Eight strictly correlated electrons in a Gaussian cloud

In continuous three-dimensional space, eight electrons have a density ρ ∝ exp(−r²). Pairs at distance d repel with w = 1/d. V is the least mean repulsion of any plan, a joint distribution of the 8 positions with density ρ.

Bounds on V and on integrals are rounded outwards (lower ones down, upper ones up), and percentages come from the printed numbers unless stated otherwise. The tangent's constant term is rounded down.

For a closed-form bound, project each position stereographically to a unit vector X in four dimensions, with r = 1 on the equator. Then 1/d = cc′/|X − X′| for c² = 2/(1 + r²). By its tangent in |X − X′|² near 1.5², 1/|X − X′| is at least 0.7037 + 0.2963 X·X′. The pair sums are squares of Σc and ΣcX less self-terms, and a mean square is at least the squared mean. With ∫ρc ≥ 7.703, ∫ρc² ≤ 7.749 and |∫ρcX| ≥ 0.39, this gives V ≥ ½[0.7037(7.703² − 7.749) + 0.2963(0.39² − 7.749)] ≥ 17.0.

Upper bounds. The mean number N(r) within r is 1, 2, … at r = 0.588, 0.779, 0.936, 1.09, 1.25, 1.43, 1.69. Cut ρ into 1600 thin shells of equal weight, deal them into 200 equally likely configurations, optimize each one's angles and rotate it at random. Placing electrons at N(r) = t, 1 + t, 2 + t, … for 0 < t < 1 gives V ≤ 17.6313, the zigzag t, 2 − t, 2 + t, 4 − t, 4 + t, … gives 17.5664, and annealing the deal gives 17.5524 (5 s).

Lower bounds. Suppose w ≥ g = u(r) + u(r′) + Σ_{l≤L} K_l(r, r′) P_l(cos θ) at all radii and mutual angles θ, where each kernel K_l is positive semidefinite. Summed over all pairs and self-pairs, its term is a sum of squared multipole moments, which average at least those of ρ (zero for l > 0). So V ≥ 7∫ρu + ½∬ρρK₀ − ½Σ∫ρK_l(r, r). A semidefinite program finds g in 18 radial splines, and interval arithmetic checks it everywhere, lowering it slightly where needed. Gaps to the best plan are relative to its repulsion:
L | unknowns | V ≥ | gap | time | g at r = r′ = 1.1
0 | 171 | 13.4734 | 23% | 5 s | 0.455
1 | 342 | 17.0345 | 3.0% | 6 s | 0.638 + 0.258 cos θ
2 | 513 | 17.5004 | 0.30% | 8 s | 0.692 + 0.337 cos θ + 0.099 P₂
3 | 684 | 17.5350 | 0.099% | 12 s | 0.716 + 0.379 cos θ + 0.149 P₂ + 0.032 P₃
4 | 855 | no gain | 0.099% | 14 s | 0.716 + 0.379 cos θ + 0.149 P₂ + 0.032 P₃
Terms of g under 0.0005 in size are left out.

So 17.5350 ≤ V ≤ 17.5524. What follows is uncertified. In the best plan, multipole fluctuations account for 4% of the unrounded gap (l = 0), 18% (l = 1), 14% (l = 2) and 8% (l = 3). The rest is any other l, w − g on the plan's pairs, and discretization.

The bound's derivative approximates the Kantorovich potential v = δV/δρ; a trap −v would balance the repulsion. The last three columns are averages over the best plan, for an electron at r and for the count within r:
r | N(r) | ρ | v − v(2.2) | r² × outward force | distance to nearest neighbour | count's variance
0.33 | 0.20 | 1.3 | 3.53 | 0.15 | 1.1 | 0.16
0.49 | 0.61 | 1.1 | 3.26 | 0.45 | 1.1 | 0.24
0.66 | 1.34 | 0.93 | 2.91 | 0.95 | 1.1 | 0.23
0.8 | 2.13 | 0.76 | 2.59 | 1.47 | 1.1 | 0.70
0.92 | 2.89 | 0.62 | 2.30 | 1.96 | 1.1 | 0.60
1 | 3.42 | 0.53 | 2.12 | 2.32 | 1.2 | 0.83
1.1 | 4.08 | 0.43 | 1.88 | 2.77 | 1.2 | 0.48
1.3 | 5.31 | 0.27 | 1.45 | 3.59 | 1.2 | 0.44
1.4 | 5.84 | 0.20 | 1.24 | 3.94 | 1.2 | 0.79
1.6 | 6.69 | 0.11 | 0.866 | 4.55 | 1.4 | 0.50
1.9 | 7.48 | 0.039 | 0.389 | 5.25 | 1.6 | 0.25
2.2 | 7.83 | 0.011 | 0 | 5.73 | 1.9 | 0.14

How closely the rounded series for g follow w at r = r′ = 1.1:
θ | w | L = 1 | L = 2 | L = 4
15° | 3.482 | 0.887 | 1.107 | 1.242
30° | 1.756 | 0.861 | 1.046 | 1.148
45° | 1.188 | 0.820 | 0.955 | 1.016
60° | 0.909 | 0.767 | 0.848 | 0.873
75° | 0.747 | 0.705 | 0.740 | 0.744
90° | 0.643 | 0.638 | 0.643 | 0.642
105° | 0.573 | 0.571 | 0.565 | 0.569
120° | 0.525 | 0.509 | 0.511 | 0.522
150° | 0.471 | 0.415 | 0.462 | 0.471
180° | 0.455 | 0.380 | 0.454 | 0.454

Each program's dual is a relaxed pair distribution. In any plan 8 + 2⟨Σ_{i<j} P_l(cos θ)⟩ is a mean square, but these distributions need to keep it nonnegative only for l ≤ L:
l | L = 1 | L = 2 | L = 4 | plan
1 | 0.2 | 0.2 | 0.2 | 0.1
2 | −16 | 0.9 | 1.2 | 1.4
3 | 18 | −7 | 0.4 | 0.3
4 | 20 | 30 | 20 | 18
5 | −1.4 | −0.8 | 7 | 1.2
6 | 2.5 | 13 | 11 | 14

Some of the plan's configurations, as radii and angles from the outermost, with their repulsion before rounding:
1.5 at 0°, 1.5 at 76°, 1.1 at 75°, 1.1 at 74°, 1.1 at 123°, 1.1 at 124°, 1.0 at 141°, 0.26 at 34°: repulsion 18.1
2.2 at 0°, 1.4 at 122°, 1.4 at 121°, 1.3 at 115°, 0.89 at 65°, 0.83 at 59°, 0.83 at 59°, 0.38 at 179°: repulsion 17.4
2.0 at 0°, 1.6 at 132°, 1.3 at 115°, 1.2 at 105°, 0.95 at 74°, 0.85 at 65°, 0.67 at 48°, 0.46 at 177°: repulsion 17.5
1.9 at 0°, 1.6 at 126°, 1.5 at 123°, 1.1 at 95°, 1.0 at 85°, 0.72 at 58°, 0.69 at 55°, 0.51 at 179°: repulsion 17.5
1.8 at 0°, 1.7 at 128°, 1.5 at 118°, 1.1 at 92°, 1.0 at 88°, 0.73 at 63°, 0.61 at 52°, 0.57 at 179°: repulsion 17.5